Raising a lower bound for paired electrons, a few operators at a time: 8 electrons in 6 orbitals of the singlet N[C]O with its N–C–O–H6 dihedral at 90°

The singlet CH₃NO (SMILES N[C]O), turned about its C–O bond so that the dihedral N–C–O–H6 is 90° (from 0°). Bond lengths in Å: N–C 1.32; C–O 1.30. We keep 8 electrons in 6 delocalized RHF/6-31G* orbitals, named by their main parts, and freeze the other 16. Filled in the mean field: 1 = σ(C–O) + sp(O), 2 = σ(C–O) − sp(O), 3 = π(N–C), 4 = sp(C). Empty: 5 = π*(N–C), 6 = σ*(C–O).

We keep only the states in which every orbital is empty or holds a pair (seniority zero), so that each orbital is a pseudospin. Let b_p remove the pair from orbital p, and n_p = b_p†b_p. Operators on different orbitals commute, b_p b_p = 0 and b_p b_p† = 1 − n_p. Then H = Σ ε_p n_p + Σ_(p<q) [V_pq n_p n_q + K_pq (b_p†b_q + b_q†b_p)], where ε is the energy of a pair, V the repulsion of two pairs and K the exchange integral. It is defined by these rounded values, in millihartree, and any others are zero.
ε1 = −8484, ε2 = −6793, ε3 = −5066, ε4 = −5693, ε5 = −5539, ε6 = −5681
V12 = 2368, V13 = 1207, V14 = 1628, V15 = 1760, V16 = 2516, V23 = 1060, V24 = 1372, V25 = 1470, V26 = 2102, V34 = 1310, V35 = 1508, V36 = 1355, V45 = 1897, V46 = 1878, V56 = 1984
K12 = 103, K13 = 7, K14 = 24, K15 = 21, K16 = 131, K23 = 29, K24 = 38, K25 = 43, K26 = 60, K34 = 14, K35 = 86, K36 = 6, K45 = 57, K46 = 51, K56 = 35

E₀ is the lowest energy of this H for 4 pairs. Leaving out states can only raise the energy, so a lower bound for this H is not one for the whole active space. ⟨H⟩ is linear in the moments, the expectation values of normal-ordered products. As H is real, we can take the state to be real, so that a product and its adjoint have the same moment. Minimizing ⟨H⟩ over all values of the moments that meet a chosen set of necessary conditions is a semidefinite program, and gives a lower bound (the moment or sum-of-squares hierarchy, or bootstrap).

The conditions that we impose are:
- Products of occupations have the moments of some probability distribution over determinants with 4 pairs. Any other moment has the box bounds ±0.5.
- The square O†O has ⟨O†O⟩ ≥ 0 for every real combination O of the operators in a chosen basis, so that their moment matrix ⟨A†B⟩ is positive semidefinite. The basis can hold products of b, b† and n on up to two orbitals. The matrix has a block for each change in the number of pairs: b (with nb), b† (with nb†), b†b (with 1, n and nn), bb and b†b†. A moment enters the program when it first appears in H or in a condition, so a larger basis can bring new unknowns. So we test a candidate on the known part of its matrix, leaving out the operators whose products with it are new moments.

This H is small enough to diagonalize, so we do that first. To make a trial state, we take the main kets of the exact lowest state, and optimize and round their amplitudes. This trial state, which we don't normalize, gives an upper bound. Its kets list the orbitals that hold a pair.
ψ = 500|1 2 3 4⟩ − 45|1 2 3 5⟩ − 38|1 2 4 5⟩ − 22|2 3 4 6⟩ − 14|1 2 3 6⟩ − 13|1 3 4 6⟩ − 11|1 3 4 5⟩ − 3|2 3 4 5⟩ + 2|2 3 5 6⟩ + 2|2 4 5 6⟩
Its energy is U ≈ −17112.423, and its correlation energy, counted from its first ket, is 21. The orbitals hold 2.00, 2.00, 1.99, 1.98, 0.03 and 0.01 electrons, each rounded separately. By the gap we mean U minus the lower bound, and by a gain or loss a rise or fall of the lower bound. We also use E₀ to judge our progress and decide when to stop.

We start with an empty basis. The bound is then −17796.

At each step we look for single operators or small groups that would rule out the current minimizer, and shortlist them, mainly by cheap estimates that use ψ. We try each candidate by solving again, and keep the one that raises the bound most per operator. Those that we show or work through are picked afterwards: the winner, and a sample that favours large gains and violations. Choices are made before rounding, and ties or very near ties are broken arbitrarily. Gains, losses and computed bounds follow from the rounded gaps, so a very small gain or loss shows as zero. Moments, matrix entries, weights and other diagnostics are each rounded from unrounded values, so they can disagree in the last digits, or show as zero when small. Numbers are computed in floating point unless they are called proved. Proved bounds are rounded outwards, and the windows between them come from the printed numbers, as do percentages. By the minimizer we mean the optimal moments, taken near their analytic centre if they aren't unique.

In tables, O combines the new operators, and perhaps some already in the basis, so that its square has a negative average at the minimizer.

Steps 1 and 2, showing only what we keep:
step | gap | add | O | ⟨O†O⟩ | in ψ | gain
1 | 684 | b1†, b4†, b6† | b1† + b4† + 0.6 b6† | −1.8 | 0.29 | 196
2 | 488 | b2† | b1† + b2† | −1.0 | 0.01 | 199

The dual solution is a certificate: it writes ⟨H⟩ as the bound plus nonnegative terms, such as weighted squares. A term's slack is its value in ψ, so the slacks add up to the gap and show where the bound, or ψ, falls short. In a tight certificate, an operator's square can therefore have a large weight only if the operator nearly annihilates ψ. A certificate's split into squares isn't unique, so squares that we quote in different places can come from different splits.

Step 3. The gap is 289.1. We try 23 candidates, and show 8.
Terms with most slack, taking at most one from each block: 172(0.5 + ⟨b3†b5⟩) has 73; 114(0.5 + ⟨b4†b5⟩) has 47; 86(0.5 + ⟨b2†b5⟩) has 41.
(a) The minimizer has ⟨b1†b5⟩ = −0.5 (−0.01 in ψ; coefficient 42 in ⟨H⟩, counting every term with this moment), ⟨b2†b5⟩ = −0.5 (−0.02 in ψ; coefficient 86 in ⟨H⟩), ⟨n1⟩ = 1.00, ⟨n2⟩ = 1.00, ⟨n5⟩ = 0.01 and ⟨b1†b2⟩ = 0.00. For O = b1† + b2† + 0.7 b5†,
⟨O†O⟩ = [1 − ⟨n1⟩] + [1 − ⟨n2⟩] + 0.49[1 − ⟨n5⟩] + 2⟨b1†b2⟩ + 1.4⟨b1†b5⟩ + 1.4⟨b2†b5⟩ = 0.00 + 0.00 + 0.49 + 0.00 − 0.70 − 0.70 = −0.91, against 0.45 in ψ.
Adding b5† would constrain ⟨b4†b5⟩, ⟨b2†b5⟩, ⟨b5†b6⟩ and ⟨b1†b5⟩, whose box-bound terms have slack 47 + 41 + 35 + 21 = 144. It gains 121.6.
(b) The minimizer has ⟨b2†b3⟩ = −0.5 (0.00 in ψ; coefficient 58 in ⟨H⟩) and ⟨n3⟩ = 1. For O = b2† + b3†,
⟨O†O⟩ = [1 − ⟨n2⟩] + [1 − ⟨n3⟩] + 2⟨b2†b3⟩ = 0.00 + 0.00 − 1.00 = −1.00, against 0.01 in ψ.
Adding b3† would constrain ⟨b2†b3⟩, ⟨b3†b4⟩, ⟨b1†b3⟩ and ⟨b3†b6⟩, whose box-bound terms have slack 29 + 14 + 7 + 6 = 56. It gains 56.0.
(c) The minimizer has ⟨b5†b6⟩ = −0.5 (0.00 in ψ; coefficient 70 in ⟨H⟩), ⟨b3†b6⟩ = −0.5 (0.00 in ψ; coefficient 12 in ⟨H⟩), ⟨b3†b5⟩ = −0.5 (−0.07 in ψ; coefficient 172 in ⟨H⟩) and ⟨n6⟩ = 0. For O = b5 + b6 + 0.6 b3,
⟨O†O⟩ = ⟨n5⟩ + ⟨n6⟩ + 0.36⟨n3⟩ + 2⟨b5†b6⟩ + 1.2⟨b3†b5⟩ + 1.2⟨b3†b6⟩ = 0.01 + 0.00 + 0.36 − 1.00 − 0.60 − 0.60 = −1.83, against 0.29 in ψ.
Adding b3, b5 and b6 would constrain ⟨b3†b5⟩, ⟨b5†b6⟩ and ⟨b3†b6⟩, whose box-bound terms have slack 73 + 35 + 6 = 114. They gain 98.6.
Gains from other candidates: the constant, b3†b5 and b5†b6 → 114.2; b2, b3 and b5 → 105.8; b5 and b6 → 35.0; n2b3† → 29.0; n4b3† → 14.0.
We keep b5†. To see why b4† and b5† go together, note that b4†|1 2 3 5⟩ = b5†|1 2 3 4⟩. These kets have amplitudes −45 and 500 in ψ, so they cancel in b4† + 0.09 b5†. Its square averages to 0.00078 in ψ, against 0.0087 for b4† alone. The new certificate has b5† in the square of b4† + 0.75 b2† + 0.37 b1† + 0.12 b5† + …, with weight 494, and its cross terms with b5† supply all of the coefficient 114 of ⟨b4†b5⟩ in ⟨H⟩.

Step 4. The gap is 167.5. We try 18 candidates, and show 9.
(a) The minimizer has ⟨b5†b6⟩ = −0.5 (0.00 in ψ; coefficient 70 in ⟨H⟩), ⟨b3†b5⟩ = −0.5 (−0.07 in ψ; coefficient 172 in ⟨H⟩), ⟨n5⟩ = 0.01, ⟨n6⟩ = 0, ⟨n3n5⟩ = 0.01 and ⟨n5n6⟩ = 0. For O = b3†b5 + b5†b6 + 0.7,
⟨O†O⟩ = [⟨n5⟩ − ⟨n3n5⟩] + [⟨n6⟩ − ⟨n5n6⟩] + 0.49 + 1.4⟨b3†b5⟩ + 1.4⟨b5†b6⟩ = 0.00 + 0.00 + 0.49 − 0.70 − 0.70 = −0.91, against 0.40 in ψ.
Adding the constant, b3†b5 and b5†b6 would constrain ⟨b3†b5⟩ and ⟨b5†b6⟩, whose box-bound terms have slack 73 + 28 = 101. They gain 107.1.
(b) The minimizer has ⟨b2†b3⟩ = −0.5 (0.00 in ψ; coefficient 58 in ⟨H⟩), ⟨n2⟩ = 1.00 and ⟨n3⟩ = 1. For O = b2† + b3†,
⟨O†O⟩ = [1 − ⟨n2⟩] + [1 − ⟨n3⟩] + 2⟨b2†b3⟩ = 0.00 + 0.00 − 1.00 = −1.00, against 0.01 in ψ.
Adding b3† would constrain ⟨b3†b5⟩, ⟨b2†b3⟩, ⟨b3†b4⟩, ⟨b1†b3⟩ and ⟨b3†b6⟩, whose box-bound terms have slack 73 + 29 + 14 + 7 + 6 = 129. It gains 135.9.
Gains from other candidates: n3 and b3†b5 → 79.2; b3, b5 and b6 → 84.8; n1b3† → 7.0; n2b3† → 29.0; n4b3† → 14.0; n5b3† → 79.3; n5b6† and n6b5† → 27.9.
We keep b3†. Note that b3†|1 2 4 5⟩ = b5†|1 2 3 4⟩. These kets have amplitudes −38 and 500 in ψ, so they cancel in b3† + 0.076 b5†. Its square averages to 0.000009 in ψ, against 0.0057 for b3† alone. The new certificate has b3† in the square of b3† + 0.08 b5† + 0.03 b2† + …, with weight 1090, and its cross terms with b3† supply all of the coefficient 172 of ⟨b3†b5⟩ in ⟨H⟩.

Step 5. The gap is 31.6. We try 12 candidates, and show 6.
(a) The minimizer has ⟨b5†b6⟩ = −0.5 (0.00 in ψ; coefficient 70 in ⟨H⟩), ⟨n6⟩ = 0 and ⟨n5n6⟩ = 0. For O = n6b5† + 0.4 b6†,
⟨O†O⟩ = [⟨n6⟩ − ⟨n5n6⟩] + 0.16[1 − ⟨n6⟩] + 0.8⟨b5†b6⟩ = 0.00 + 0.16 − 0.40 = −0.24, against 0.17 in ψ.
Adding n6b5† would bring in 4 new moments, and constrain ⟨b5†b6⟩, whose box-bound term has slack 27.9. It gains 25.7.
(b) The minimizer has ⟨n5⟩ = 0.02. For O = n5b6† + n6b5†,
⟨O†O⟩ = [⟨n5⟩ − ⟨n5n6⟩] + [⟨n6⟩ − ⟨n5n6⟩] + 2⟨b5†b6⟩ = 0.02 + 0.00 − 1.00 = −0.98, against 0.02 in ψ.
Adding n5b6† and n6b5† would bring in 8 new moments, and constrain ⟨b5†b6⟩, whose box-bound term has slack 27.9. They gain 27.6, and separately they gain 18.8 and 25.7.
(c) For O = n5 + b5†b6,
⟨O†O⟩ = ⟨n5⟩ + [⟨n6⟩ − ⟨n5n6⟩] + 2⟨b5†b6⟩ = 0.02 + 0.00 − 1.00 = −0.98, against 0.02 in ψ.
Adding n5 and b5†b6 would constrain ⟨b5†b6⟩, whose box-bound term has slack 27.9. They gain 27.6.
Gains from other candidates: the constant, n5 and b5†b6 → 27.6; b6†b5 and n6 → 27.6; b5 and b6 → 27.6.
We keep n6b5†. The new certificate has n6b5† in the square of n6b5† + 0.06 b6†, with weight 443, and its cross terms with n6b5† supply 55 of the coefficient 70 of ⟨b5†b6⟩ in ⟨H⟩.

Step 6. The gap is 5.94. We try 14 candidates.
Terms with most slack: the square of n6b5† + 0.79 b4† + 0.44 b1† + 0.36 b2† + … with weight 290 has 4.9.
The off-diagonal moments that lower the minimizer's energy most, relative to ψ, are ⟨b4†b6⟩ = −0.08 (−0.03 in ψ; coefficient 102 in ⟨H⟩), ⟨b5†b6⟩ = −0.06 (0.00 in ψ; coefficient 70 in ⟨H⟩), ⟨b1†b6⟩ = −0.050 (−0.044 in ψ; coefficient 262 in ⟨H⟩) and ⟨b2†b6⟩ = −0.030 (−0.026 in ψ; coefficient 120 in ⟨H⟩).
As a check, we then solve for each operator not yet in block b†, with these gains: n1b2† → 0.00; n2b1† → 0.00; n1b3† → 0.00; n3b1† → 0.00; n1b4† → 0.00; n4b1† → 0.00; n1b5† → 0.50; n5b1† → 0.50; n1b6† → 0.00; n6b1† → 0.00; n2b3† → 0.00; n3b2† → 0.00; n2b4† → 0.00; n4b2† → 0.00; n2b5† → 0.05; n5b2† → 0.05; n2b6† → 0.00; n6b2† → 0.00; n3b4† → 0.00; n4b3† → 0.00; n3b5† → 0.00; n5b3† → 0.00; n3b6† → 0.00; n6b3† → 0.00; n4b5† → 0.00; n5b4† → 0.00; n4b6† → 0.04; n6b4† → 1.52; n5b6† → 1.97.
The best of these is also the best of our candidates. We keep n5b6†.

If a square averages to −v at the minimizer, forcing it up to zero should raise the bound by about kv²/2, where k is its stiffness. A new operator often gains more than that, since it allows other squares too. One extra solve gives the stiffness of every square: 1/k = gᵀ(∇²Φ)⁻¹g, where g is the gradient of that average with respect to the independent moments, and Φ = −μ Σ log det is the interior-point solver's barrier, summed over the blocks and scalar inequalities, at the central path's point with μ = gap/200. These estimates can be a poor guide, so we leave them out at steps where box bounds account for much of the gap, and out of a step's table, or its set of worked examples, if that has an estimate far above the gap.

Step 7. The gap is 3.97. We try 14 candidates, and show 9.
Terms with most slack: the square of b4† + 0.45 b2† + 0.38 b1† + 0.28 n6b5† + … with weight 483 has 2.1; 775⟨n1n2n3n6⟩ has 0.6.
(a) The minimizer has ⟨b4†b6⟩ = −0.082 (−0.03 in ψ; coefficient 102 in ⟨H⟩), ⟨n6⟩ = 0.0002 and ⟨n4n6⟩ = 0.0002. For O = n6b4† + 0.1 b6†,
⟨O†O⟩ = [⟨n6⟩ − ⟨n4n6⟩] + 0.01[1 − ⟨n6⟩] + 0.2⟨b4†b6⟩ = 0.0000 + 0.0100 − 0.0164 = −0.0064, against 0.0052 in ψ.
Adding n6b4† would bring in the new moments ⟨n6b1†b4⟩, ⟨n6b2†b4⟩ and ⟨n6b3†b4⟩, and give the enlarged matrix the lowest eigenvalue −0.011, whose eigenvector's square has stiffness 18000, which suggests a gain of 1.1. It gains 1.35.
(b) The minimizer has ⟨n1⟩ = 1.00, ⟨n4⟩ = 0.98, ⟨b1†b4⟩ = 0.00 and ⟨b1†b6⟩ = −0.05. For O = b6 + 0.1 b4 + 0.05 b1,
⟨O†O⟩ = ⟨n6⟩ + 0.01⟨n4⟩ + 0.0025⟨n1⟩ + 0.2⟨b4†b6⟩ + 0.1⟨b1†b6⟩ + 0.01⟨b1†b4⟩ = 0.0002 + 0.0098 + 0.0025 − 0.0164 − 0.0050 + 0.0000 = −0.0089, against 0.0059 in ψ.
Adding b1, b4 and b6 would give eigenvalue −0.0088 and stiffness 39000, so we expect 1.5. They gain 1.95.
(c) The minimizer has ⟨n5⟩ = 0.0245 (0.014 in ψ), ⟨n4⟩ = 0.9849, ⟨n4n5⟩ = 0.0095 and ⟨n5b4†b6⟩ = −0.002. For O = b4† − 0.8 n5b4† + 0.1 b6†,
⟨O†O⟩ = [1 − ⟨n4⟩] + 0.64[⟨n5⟩ − ⟨n4n5⟩] + 0.01[1 − ⟨n6⟩] − 1.6[⟨n5⟩ − ⟨n4n5⟩] + 0.2⟨b4†b6⟩ − 0.16⟨n5b4†b6⟩ = 0.0151 + 0.0096 + 0.0100 − 0.0240 − 0.0164 + 0.0003 = −0.0054, against 0.0056 in ψ.
Adding n5b4† would bring in the new moments ⟨n5b1†b4⟩, ⟨n5b2†b4⟩ and ⟨n5b3†b4⟩, and give eigenvalue −0.0040 and stiffness 120000, so we expect 1.0. It gains 2.35.
Gains from other candidates: the constant and b4†b6 → 1.35; b4 and b6 → 1.05; n5b1† → 0.33; n6b1† → 0.34; n5b2† → 0.18; b4†b5† and b5†b6† → 2.35.
We keep n5b4†.

Step 8. The gap is 1.621. We try 14 candidates, and show 9.
Terms with most slack: the square of n6b5† + 0.99 b2† + 0.63 n5b4† + 0.55 b1† + … with weight 102 has 0.79; 201⟨n2n3n4n6⟩ has 0.38.
(a) The minimizer has ⟨n6⟩ = 0.0009 (0.0034 in ψ), ⟨n1n6⟩ = 0.0009 and ⟨b1†b6⟩ = −0.048. For O = n6b1† + 0.05 b6†,
⟨O†O⟩ = [⟨n6⟩ − ⟨n1n6⟩] + 0.0025[1 − ⟨n6⟩] + 0.1⟨b1†b6⟩ = 0.0000 + 0.0025 − 0.0048 = −0.0023, against 0.00004 in ψ.
Adding n6b1† would bring in 4 new moments, and give eigenvalue −0.0038 and stiffness 180000, so we expect 1.3. It gains 0.511.
(b) The minimizer has ⟨n5⟩ = 0.0186 (0.014 in ψ), ⟨n1⟩ = 0.9976, ⟨n1n5⟩ = 0.0162 and ⟨n5b1†b6⟩ = −0.001. For O = b1† − 0.6 n5b1† + 0.05 b6†,
⟨O†O⟩ = [1 − ⟨n1⟩] + 0.36[⟨n5⟩ − ⟨n1n5⟩] + 0.0025[1 − ⟨n6⟩] − 1.2[⟨n5⟩ − ⟨n1n5⟩] + 0.1⟨b1†b6⟩ − 0.06⟨n5b1†b6⟩ = 0.00240 + 0.00086 + 0.00250 − 0.00288 − 0.00480 + 0.00006 = −0.00186, against 0.00006 in ψ.
Adding n5b1† would bring in the new moments ⟨n5b1†b2⟩ and ⟨n5b1†b3⟩, and give eigenvalue −0.0014 and stiffness 1400000, so we expect 1.4. It gains 0.503.
Gains from other candidates: the constant and b1†b6 → 0.510; n1 and b1†b6 → 0.511; b5†b1, b5†b4 and b5†b6 → 0.501; b1, b4 and b6 → 0.517; n6b2† → 0.309; n6b4† → 0.014; b1†b5† and b5†b6† → 0.503.
We keep n6b1†. Note that n6b1†|2 3 4 6⟩ = b6†|1 2 3 4⟩. These kets have amplitudes −22 and 500 in ψ, so they cancel in n6b1† + 0.044 b6†. Its square averages to 0.000001 in ψ, against 0.0019 for n6b1† alone. The new certificate has n6b1† in the square of n6b1† − 0.48 b1† + 0.023 b6† + …, with weight 5478, and its cross terms with n6b1† supply 253 of the coefficient 262 of ⟨b1†b6⟩ in ⟨H⟩.

Step 9. The gap is 1.110. We try 13 candidates.
Off the diagonal, the energy is lowered most by ⟨b2†b6⟩ = −0.033 (−0.026 in ψ; coefficient 120 in ⟨H⟩), ⟨b5†b6⟩ = −0.007 (0.003 in ψ; coefficient 70 in ⟨H⟩) and ⟨b4†b5⟩ = −0.092 (−0.089 in ψ; coefficient 114 in ⟨H⟩).
As a check, we then solve for each operator not yet in block b†, with these gains: n1b2† → 0.000; n2b1† → 0.000; n1b3† → 0.000; n3b1† → 0.000; n1b4† → 0.000; n4b1† → 0.000; n1b5† → 0.046; n5b1† → 0.002; n1b6† → 0.000; n2b3† → 0.000; n3b2† → 0.000; n2b4† → 0.000; n4b2† → 0.000; n2b5† → 0.000; n5b2† → 0.347; n2b6† → 0.001; n6b2† → 0.349; n3b4† → 0.000; n4b3† → 0.000; n3b5† → 0.000; n5b3† → 0.009; n3b6† → 0.005; n6b3† → 0.004; n4b5† → 0.005; n4b6† → 0.010; n6b4† → 0.002.
The best of these is also the best of our candidates. We keep n6b2†. Note that n6b2†|1 3 4 6⟩ = b6†|1 2 3 4⟩. These kets have amplitudes −13 and 500 in ψ, so they cancel in n6b2† + 0.026 b6†. Its square averages to 0.000010 in ψ, against 0.00066 for n6b2† alone. The new certificate has n6b2† in the square of n6b2† − 0.45 b2† + 0.06 n6b1† + 0.016 b6† + …, with weight 3620, and its cross terms with n6b2† supply 117 of the coefficient 120 of ⟨b2†b6⟩ in ⟨H⟩.

Step 10. The gap is 0.761. We try 14 candidates, and show 6.
Terms with most slack: the square of n6b2† + 0.95 n5b4† + 0.8 n6b5† + 0.46 n5b6† + … with weight 77 has 0.69.
Off the diagonal, the energy is lowered most by ⟨b5†b6⟩ = −0.007 (0.003 in ψ; coefficient 70 in ⟨H⟩), ⟨b4†b5⟩ = −0.093 (−0.089 in ψ; coefficient 114 in ⟨H⟩) and ⟨b3†b5⟩ = −0.0769 (−0.0748 in ψ; coefficient 172 in ⟨H⟩).
add | lowest eigenvector of the enlarged matrix | eigenvalue −v | eigenvector's square in ψ | k | kv²/2 | gain
b5†b4, n5, b5†b6 | 0.8 b5†b6 + 0.6 n5 + 0.08 b5†b4 | −0.0057 | 0.0048 | 71000 | 1.2 | 0.316
b6†b1, b6†b5, n6 | 0.9 n6 + 0.4 b6†b5 + 0.04 b6†b1 | −0.0018 | 0.0058 | 320000 | 0.52 | 0.120
b6†b4, b6†b5, n6 | 0.8 n6 + 0.6 b6†b5 + 0.08 b6†b4 | −0.0057 | 0.0049 | 66000 | 1.1 | 0.312
b1, b5, b6 | 0.9 b6 + 0.4 b5 + 0.04 b1 | −0.0018 | 0.0058 | 270000 | 0.44 | 0.102
b4, b5, b6 | 0.8 b6 + 0.6 b5 + 0.08 b4 | −0.0057 | 0.0049 | 60000 | 1.0 | 0.275
b3b5, b4b5, b5b6 | 0.8 b5b6 + 0.4 b4b5 − 0.4 b3b5 | −0.00055 | 0.00019 | 96000 | 0.015 | 0.019
We keep b5†b4, n5 and b5†b6. Note that n5|1 2 3 5⟩ = b5†b4|1 2 3 4⟩. These kets have amplitudes −45 and 500 in ψ, so they cancel in n5 + 0.09 b5†b4. Its square averages to 0.0062 in ψ, against 0.014 for n5 alone. The new certificate has b5†b4 in the square of b5†b6 + 0.63 n5 + 0.08 b5†b4, with weight 45.

Step 11. The gap is 0.445. We try 16 candidates, and show 7.
Terms with most slack: the square of b5†b6 + 0.63 n5 + 0.08 b5†b4 with weight 45 has 0.27; the square of n5b4† + 0.98 n6b2† + 0.61 b3† + 0.14 b5† + … with weight 384 has 0.14.
add | eigenvector | −v | in ψ | k | kv²/2 | gain
1, b4†b6 | 0.7 b4†b6 + 0.6 b5†b6 + 0.4 n5 + 0.05 b5†b4 + … | −0.00077 | 0.0021 | 140000 | 0.042 | 0.042
b5†b1 | 0.9 b5†b6 + 0.5 n5 + 0.07 b5†b4 + 0.04 b5†b1 | −0.0016 | 0.0024 | 650000 | 0.83 | 0.122
b5†b2 | 0.8 b5†b6 + 0.5 n5 + 0.07 b5†b4 + 0.03 b5†b2 | −0.0012 | 0.0033 | 530000 | 0.38 | 0.072
b5†b3 | 0.8 n5 + 0.6 b5†b6 + 0.09 b5†b4 + 0.06 b5†b3 | −0.0030 | 0.0021 | 180000 | 0.81 | 0.165
n5b3, n5b4, n5b6 | 0.8 n5b6 + 0.5 n5b4 − 0.4 n5b3 | −0.00067 | 0.00020 | 86000 | 0.019 | 0.017
n6b3† | 0.8 n6b3† + 0.5 b3† + 0.07 n6b5† + 0.04 b5† + … | −0.000061 | 0.000055 | 1600000 | 0.003 | 0.004
b3b5, b4b5, b5b6 | 0.8 b5b6 + 0.5 b4b5 − 0.4 b3b5 | −0.00067 | 0.00020 | 86000 | 0.019 | 0.017
We keep b5†b3.

Step 12. The gap is 0.280. We try 19 candidates, and show 7.
Terms with most slack: the square of n5b4† + 0.97 n6b2† + 0.48 b3† + 0.13 b5† + … with weight 392 has 0.14; the square of n5 + 0.83 b5†b6 + 0.11 b5†b4 + 0.08 b5†b3 with weight 34 has 0.12.
Gains from some candidates: b1†b4 and n1n6 → 0.002; b5†b1 → 0.005; n5n6 → 0.008; b4, n1b4 and n6b1 → 0.002; n4b1† → 0.008; n5b1† → 0.008; n6b4† → 0.007.
A larger group can help where its members can't. So when progress is slow, we may also add many of a block's operators at once, and repeatedly drop those that the certificate needs least. Of the groups along the way that are small enough for one step (never over 14) and keep over 15% of the gain that the pruning starts with, we take the one that gains most per operator. Blocks that lack fewer than four operators are left out. A dash means that the operators added gain too little to be worth pruning, or that pruning left no such group. In block b†b the pruning starts from only 40 of the missing operators.
block | missing operators | gain from all | group left by pruning | its gain | per operator
b†b | 48 | 0.210 | b1†b4, b3†b5, b4†b1, b4†b5, b4†b6, b6†b4 | 0.036 | 0.0060
b | 36 | 0.209 | b1, b2, b4, n1b2, n1b4, n2b1, n2b4, n4b1, n4b2, n6b1, n6b2, n6b4, n6b5 | 0.038 | 0.0029
b† | 25 | 0.080 | n3b4†, n3b6†, n4b6† | 0.052 | 0.017
bb | 15 | 0.000 | – | – | –
b†b† | 15 | 0.011 | – | – | –
We keep n3b4†, n3b6† and n4b6†.
Along the way we also measured n4b6† alone, which would have gained 0.018. That is more per operator than our choice, but we take only groups from pruning.

Step 13. The gap is 0.228. We try 27 candidates, and show 8.
(a) The minimizer has ⟨b5†b6⟩ = 0.0018 (0.0033 in ψ; coefficient 70 in ⟨H⟩) and ⟨n5n6⟩ = 0.0016 (0.0000 in ψ). For A = b5†b6, B = n4n5, C = n5 and D = b5†b4,
⟨A†A⟩ = ⟨n6⟩ − ⟨n5n6⟩ = 0.0017
⟨A†B⟩ = ⟨n4b5†b6⟩ = 0.0016, ⟨B†B⟩ = ⟨n4n5⟩ = 0.0064
⟨A†C⟩ = ⟨b5†b6⟩ = 0.0018, ⟨B†C⟩ = ⟨n4n5⟩ = 0.0064, ⟨C†C⟩ = ⟨n5⟩ = 0.0145
⟨A†D⟩ = ⟨b4†b6⟩ − ⟨n5b4†b6⟩ = −0.027, ⟨B†D⟩ = 0, ⟨C†D⟩ = ⟨b4†b5⟩ = −0.089, ⟨D†D⟩ = ⟨n4⟩ − ⟨n4n5⟩ = 0.98
So O = A − B + 0.9C + 0.1D has ⟨O†O⟩ = −0.0033, against 0.0026 in ψ.
Adding n4n5 would bring in the new moment ⟨n4b3†b5⟩, and give eigenvalue −0.0012 and stiffness 13000, so we expect 0.009. It gains 0.012.
(b) The minimizer has ⟨n4n6⟩ = 0.0010 (0.0026 in ψ). For A = b4†, B = n6b4† and C = b5†,
⟨A†A⟩ = 1 − ⟨n4⟩ = 0.0088
⟨A†B⟩ = ⟨n6⟩ − ⟨n4n6⟩ = 0.0023, ⟨B†B⟩ = ⟨n6⟩ − ⟨n4n6⟩ = 0.0023
⟨A†C⟩ = ⟨b4†b5⟩ = −0.0893, ⟨B†C⟩ = ⟨n6b4†b5⟩ = 0.000, ⟨C†C⟩ = 1 − ⟨n5⟩ = 0.99
So O = A − 0.7B + 0.1C has ⟨O†O⟩ = −0.0013, against 0.00019 in ψ.
Adding n6b4† would bring in the new moment ⟨n6b3†b4⟩, and give eigenvalue −0.0020 and stiffness 8300, so we expect 0.017. It gains 0.010.
Gains from other candidates: n5n6 → 0.010; b1, b2 and n4b6 → 0.010; n4b1† → 0.011; n5b1† → 0.010; n4b5† → 0.006; b4†b5†, b4†b6† and b5†b6† → 0.028.
We keep n4n5.

Steps 14 and 15, showing only what we keep:
step | gap | add | O | ⟨O†O⟩ | in ψ | gain
14 | 0.216 | n5n6 | n5 − 0.7 n5n6 + 0.1 b5†b4 + 0.08 b5†b3 | −0.00091 | 0.00066 | 0.014
15 | 0.202 | n3n5 | n3n5 − 0.9 n5 − 0.6 b5†b6 − 0.07 b5†b3 | −0.0014 | 0.00090 | 0.011

Step 16. The gap is 0.191. We try 29 candidates, and show 5.
Slack in each block or other part of the certificate, leaving out any that rounds to zero: b†b 0.100, b† 0.091.
Terms with most slack: the square of n5 + 0.28 b5†b6 − 0.23 n4n5 − 0.17 n3n5 + … with weight 146 has 0.099; the square of n6b2† + 0.47 b3† + 0.35 b4† + 0.25 n6b1† + … with weight 957 has 0.051.
Gains from some candidates: the constant and b2†b5 → 0.000; n3b5† → 0.003; n5b3† → 0.003; n6b3† → 0.001; b3†b5† and b3†b6† → 0.003.
We again add many operators at once and prune them. In block b†b the pruning starts from only 40 of the missing operators.
block | missing operators | gain from all | group left by pruning | its gain | per operator
b†b | 45 | 0.121 | b2†b5, b4†b5, b5†b2, n1n4, n2n3 | 0.059 | 0.012
b | 36 | 0.121 | – | – | –
b† | 22 | 0.019 | n5b2†, n5b3† | 0.004 | 0.0020
bb | 15 | 0.000 | – | – | –
b†b† | 15 | 0.008 | – | – | –
We keep b2†b5, b4†b5, b5†b2, n1n4 and n2n3.

With 26 operators added, the bound is −17112.555 and the gap is 0.132. We stop here, because little is left to gain in this way.

Gains from completing one block: b†b → 0.062; b → 0.062; b† → 0.032; bb → 0.017; b†b† → 0.029.
Putting every allowed operator into the basis would leave a gap of 0.070.

To see which of the first 15 choices still matter, we take each out of the final basis in turn:
operators | gain when added | loss if removed now
b1†, b4†, b6† | 196 | 316
b2† | 199 | 168.6
b5† | 121.6 | 26.28
b3† | 135.9 | 56.3
n6b5† | 25.7 | 0.023
n5b6† | 1.97 | 3.00
n5b4† | 2.35 | 1.701
n6b1† | 0.511 | 0.640
n6b2† | 0.349 | 0.421
b5†b4, n5, b5†b6 | 0.316 | 0.611
b5†b3 | 0.165 | 0.169
n3b4†, n3b6†, n4b6† | 0.052 | 0.095
n4n5 | 0.012 | 0.056
n5n6 | 0.014 | 0.026
n3n5 | 0.011 | 0.070

The sum-of-squares certificate for the conditions that we chose, rounded to rational numbers and verified in exact arithmetic, proves E₀ ≥ −17112.556. These are some of its main squares:
weight | operator | slack
5475 | n6b1† − 0.46 b1† + 0.04 n6b2† + 0.03 b6† + … | 0.003
3488 | n6b2† − 0.42 b2† + … | 0.016
2256 | b4† − 0.56 n5b4† − 0.37 n3b4† + 0.04 b3† + … | 0.004
1360 | b1† + 0.04 b6† + 0.04 b2† + … | 0.003
961 | n5b4† − 0.76 n3b4† − 0.07 b6† + 0.06 n5b6† + … | 0.011
672 | n5 − 0.65 n3n5 − 0.35 n4n5 − 0.21 b2†b5 + … | 0.010

With the trial state, we have proved −17112.556 ≤ E₀ ≤ −17112.423, a window of 0.133, or 0.63% of ψ's correlation energy. Our earlier diagonalization gave E₀ ≈ −17112.493, so the lower bound is off by 0.063 and the upper by 0.070.